Bounds on the lowest ²A₁ and ⁴B₂ levels of Li₂He⁵⁺ (isosceles triangle with apex angle 30°, R = 1 bohr)

Three electrons move in the continuum around fixed nuclei: Li(1) and Li(2) are each a distance R from He, at an angle of 30°, where R = 1. In atomic units Ĥ = h₁ + h₂ + h₃ + 1/r₁₂ + 1/r₁₃ + 1/r₂₃, with h = −∇²/2 − 3/r_Li(1) − 2/r_He − 3/r_Li(2). Energies omit the nuclear repulsion, 9/0.5176 + 2·6/1 ≈ 29.39. The point group is C2v, with Li(1) at (0, 0.26, −0.24), He at (0, 0, 0.72) and Li(2) at (0, −0.26, −0.24). In each of the sectors ²A₁ (totally symmetric) and ⁴B₂ (transforming like y), the levels are E₀ ≤ E₁ ≤ …, with each multiplet counted once. Enclose E₀.

Bounds are rounded outwards (lower ones and ρ down, upper ones up). Percentage gaps come from the printed numbers.

The simplest bound unites the centres. With the hydrogen-like g_A = −∇²/2 − 8/r_A, h = (3/8)g_Li(1) + (1/4)g_He + (3/8)g_Li(2), so dropping the repulsion and filling each g's shells gives at least −72 for doublets (1s² 2s) and −48 for quartets (1s 2s 2p). The states of h below −1.48 are counted by the eigenvalues above 1 of its Birman–Schwinger kernel. Expanding that in 1950 Sturmians, with a bound on the rest, shows that eigenvalue number 31 is at most 0.959, so there are only 30: 13×a₁ + 7×b₂ + 7×b₁ + 3×a₂. Gaussian orbitals |i⟩ approximate those, and 4×a₁ + 2×b₂ + 2×b₁ + a₂ more allow for correlation. Bounds on their residuals prove h ≥ Σ eᵢ|i⟩⟨i| − 1.48(1 − P), where P projects on all 39. These are the main ones used below, with their radius about the centre of charge, their mean inverse distance from each kind of centre (which shows where they sit) and their e:

orbital | √⟨r²⟩ | ⟨1/r_Li(1)⟩ | ⟨1/r_He⟩ | e
1a₁ | 0.504 | 2.90 | 1.08 | −13.176
1b₂ | 0.739 | 2.18 | 0.96 | −7.532
2a₁ | 0.853 | 1.24 | 2.30 | −7.423
1b₁ | 0.948 | 1.30 | 0.94 | −5.809
3a₁ | 1.3 | 1.15 | 0.74 | −4.910
4a₁ | 1.3 | 0.98 | 1.15 | −3.942
2b₂ | 1.4 | 0.93 | 0.96 | −3.784
5a₁ | 1.7 | 0.77 | 0.78 | −3.320
1a₂ | 1.5 | 0.80 | 0.68 | −3.275

Without repulsion a configuration has its bare energy, the sum of its e. Bazley's projection restores part of the repulsion: by Cauchy–Schwarz, 1/r₁₂ is at least the operator that is (Q r₁₂ Q)⁻¹ on a set Q of orbital pairs and 0 elsewhere. One use of it is to split Ĥ into pairs, as half the sum of hᵢ + hⱼ + 2/rᵢⱼ. Each term is then above −18.562 (³A₁) as a triplet and −22.517 (¹A₁) as a singlet. That gives (3/4)(−18.562 − 22.517) ≥ −30.810 for doublets, which have on average 3/2 pairs of each kind, and (3/2)(−18.562) ≥ −27.843 for quartets, whose three pairs are all triplets. With the three projected repulsions kept together, a state with an electron outside P is only known to lie above the other two electrons' bound plus that electron's −1.48. That is a ceiling on the bounds, at −24.375 − 1.48 = −25.855 for doublets and −19.561 − 1.48 = −21.041 for quartets. With all pairs in Q, the sectors with the lowest bounds are:

sector | lowest configuration | bare | configurations | E₀ ≥
²A₁ | (1a₁)² 2a₁ | −13.176 − 13.176 − 7.423 = −33.775 | 5306 | −29.670
²B₂ | (1a₁)² 1b₂ | −13.176 − 13.176 − 7.532 = −33.884 | 4938 | −29.206
²B₁ | (1a₁)² 1b₁ | −13.176 − 13.176 − 5.809 = −32.161 | 4938 | −28.016
²A₂ | (1a₁)² 1a₂ | −13.176 − 13.176 − 3.275 = −29.627 | 4578 | −26.286
⁴B₂ | 1a₁ 1b₂ 2a₁ | −13.176 − 7.532 − 7.423 = −28.131 | 2298 | −24.899
⁴B₁ | 1a₁ 2a₁ 1b₁ | −13.176 − 7.423 − 5.809 = −26.408 | 2298 | −23.442
⁴A₂ | 1a₁ 1b₂ 1b₁ | −13.176 − 7.532 − 5.809 = −26.517 | 2213 | −23.236
⁴A₁ | 1a₁ 2a₁ 3a₁ | −13.176 − 7.423 − 4.910 = −25.509 | 2330 | −22.904

The next bare energies in ²A₁ are (1a₁)² 3a₁ at −31.262, (1a₁)² 4a₁ at −30.294 and (1a₁)² 5a₁ at −29.672. The next bare energies in ⁴B₂ are 1a₁ 1b₂ 3a₁ at −25.618, 1a₁ 1b₂ 4a₁ at −24.650 and 1a₁ 2a₁ 2b₂ at −24.383. With Q limited to pairs of the lowest orbitals (43 s in all), the ceiling and the first two levels' bounds are:

orbitals | ²A₁ ceiling | E₀ ≥ | E₁ ≥ | ⁴B₂ ceiling | E₀ ≥ | E₁ ≥
2 | −26.110 | −32.054 | −29.541 | −22.080 | −27.003 | −24.490
3 | −26.085 | −30.068 | −29.516 | −21.136 | −25.171 | −24.487
4 | −26.078 | −30.061 | −29.509 | −21.136 | −25.171 | −24.487
6 | −26.037 | −29.987 | −27.878 | −21.111 | −25.128 | −23.416
9 | −26.028 | −29.949 | −27.796 | −21.098 | −25.092 | −22.871
13 | −26.018 | −29.924 | −27.753 | −21.090 | −25.058 | −22.839
30 | −25.996 | −29.883 | −27.687 | −21.078 | −25.026 | −22.784
34 | −25.975 | −29.837 | −27.663 | −21.070 | −24.990 | −22.767
39 | −25.855 | −29.670 | −27.478 | −21.041 | −24.899 | −22.658

For a normalized ψ of K symmetrized correlated Gaussians, λ = ⟨Ĥ⟩ is an upper bound and r = (Ĥ − λ)ψ is the residual. If λ < ρ ≤ E₁, then (Ĥ − E₀)(Ĥ − ρ) ≥ 0, which gives Temple's E₀ ≥ λ − ‖r‖²/(ρ − λ). Even with half its kinetic energy, h is certified to stay above −18.7. So with T the electrons' kinetic energy and any s > 0, Ĥ + c ≥ (T + s)/2 for c = 56.1 + s/2. Dividing the product by Ĥ + c discounts the residual's short wavelengths, and gives the weighted bound E₀ ≥ λ − μ(ρ + c)/(ρ − λ) for a certified μ ≥ 2⟨r|(T + s)⁻¹|r⟩. Both norms are rounded up far enough to cover the rounding of λ.

²A₁ has ρ = −27.478, s = 10 and c = 61.1:

K | λ | ‖r‖² | μ | Temple's bound | weighted bound | seconds
2 | −28.885 | 73.6 | 0.782 | −81.2 | −47.572 | 0.2
4 | −29.183 | 49.4 | 0.343 | −58.2 | −35.947 | 0.4
8 | −29.335 | 44.2 | 0.221 | −53.2 | −33.337 | 1
16 | −29.419 | 29.4 | 0.0877 | −44.6 | −30.939 | 2.4
32 | −29.452 | 16.1 | 0.0280 | −37.61 | −29.929 | 6.7
64 | −29.463 | 9.28 | 0.00841 | −34.14 | −29.606 | 24
128 | −29.4658 | 5.19 | 0.00202 | −32.08 | −29.5000 | 89

In the last row ρ − λ = 1.9878, so the weighted bound subtracts 0.00202·33.622/1.9878 ≤ 0.0342.

⁴B₂ has ρ = −22.658, s = 10 and c = 61.1:

K | λ | ‖r‖² | μ | Temple's bound | weighted bound | seconds
2 | −24.065 | 69.3 | 1.01 | −73.4 | −51.661 | 0.2
4 | −24.365 | 51.6 | 0.563 | −54.6 | −37.044 | 0.4
8 | −24.636 | 46.5 | 0.306 | −48.2 | −30.584 | 1.1
16 | −24.768 | 26.9 | 0.106 | −37.6 | −26.700 | 2.6
32 | −24.810 | 16.4 | 0.0359 | −32.44 | −25.452 | 7.8
64 | −24.824 | 10.3 | 0.0112 | −29.58 | −25.023 | 24
128 | −24.8287 | 5.80 | 0.00261 | −27.51 | −24.8750 | 84

In the last row ρ − λ = 2.1707, so the weighted bound subtracts 0.00261·38.442/2.1707 ≤ 0.0463.

Here are the lower bounds together. In brackets is each one's gap to the best upper bound, relative to the ionization energy (the ion's ground energy, from a separate trial function, less this level's upper bound: −24.221 + 29.465 = 5.244 for ²A₁) and the mean electron repulsion (3.157 for ⁴B₂).

method | ²A₁ | ⁴B₂
united centres | −72 (811%) | −48 (734%)
bare | −33.775 (82%) | −28.131 (105%)
pairs | −30.810 (26%) | −27.843 (95%)
Bazley, 39 orbitals | −29.670 (3.9%) | −24.899 (2.2%)
Temple | −32.08 (50%) | −27.51 (85%)
weighted | −29.5000 (0.65%) | −24.8750 (1.5%)
E₀ ∈ | [−29.5000, −29.4658] | [−24.8750, −24.8287]

⁴B₂ − ²A₁ is in [4.5908, 4.6713], and the first row whose bound on ⁴B₂ proves that order is "bare". Adding at least 29.386 for the centres puts ²A₁ above −0.114, at least 11.608 above separated ground-state Li⁺ + Li²⁺ + He²⁺ (at most −(3 − 5/16)² − 9/2 ≤ −11.722, by a screened 1s² trial function). Adding at least 29.386 for the centres puts ⁴B₂ above 4.511, at least 15.511 above separated ground-state Li²⁺ + Li²⁺ + He⁺ (−9/2 − 9/2 − 2 = −11). The lowest doublet is ²A₁, as the same methods give ²B₂ ≥ −29.206, ²B₁ ≥ −28.016 and ²A₂ ≥ −26.286. The lowest quartet is ⁴B₂, as the same methods give ⁴B₁ ≥ −23.442, ⁴A₂ ≥ −23.236 and ⁴A₁ ≥ −22.904. The last trial functions have these means, which are not bounds (Σ runs over the electrons or their pairs, and equivalent centres are averaged):

state | kinetic energy | r₁₂ | Σ1/rᵢⱼ | Σ1/r_Li(1) | Σ1/r_He
²A₁ | 15.571 | 0.975 | 4.071 | 6.706 | 4.436
⁴B₂ | 16.670 | 1.11 | 3.157 | 6.009 | 4.302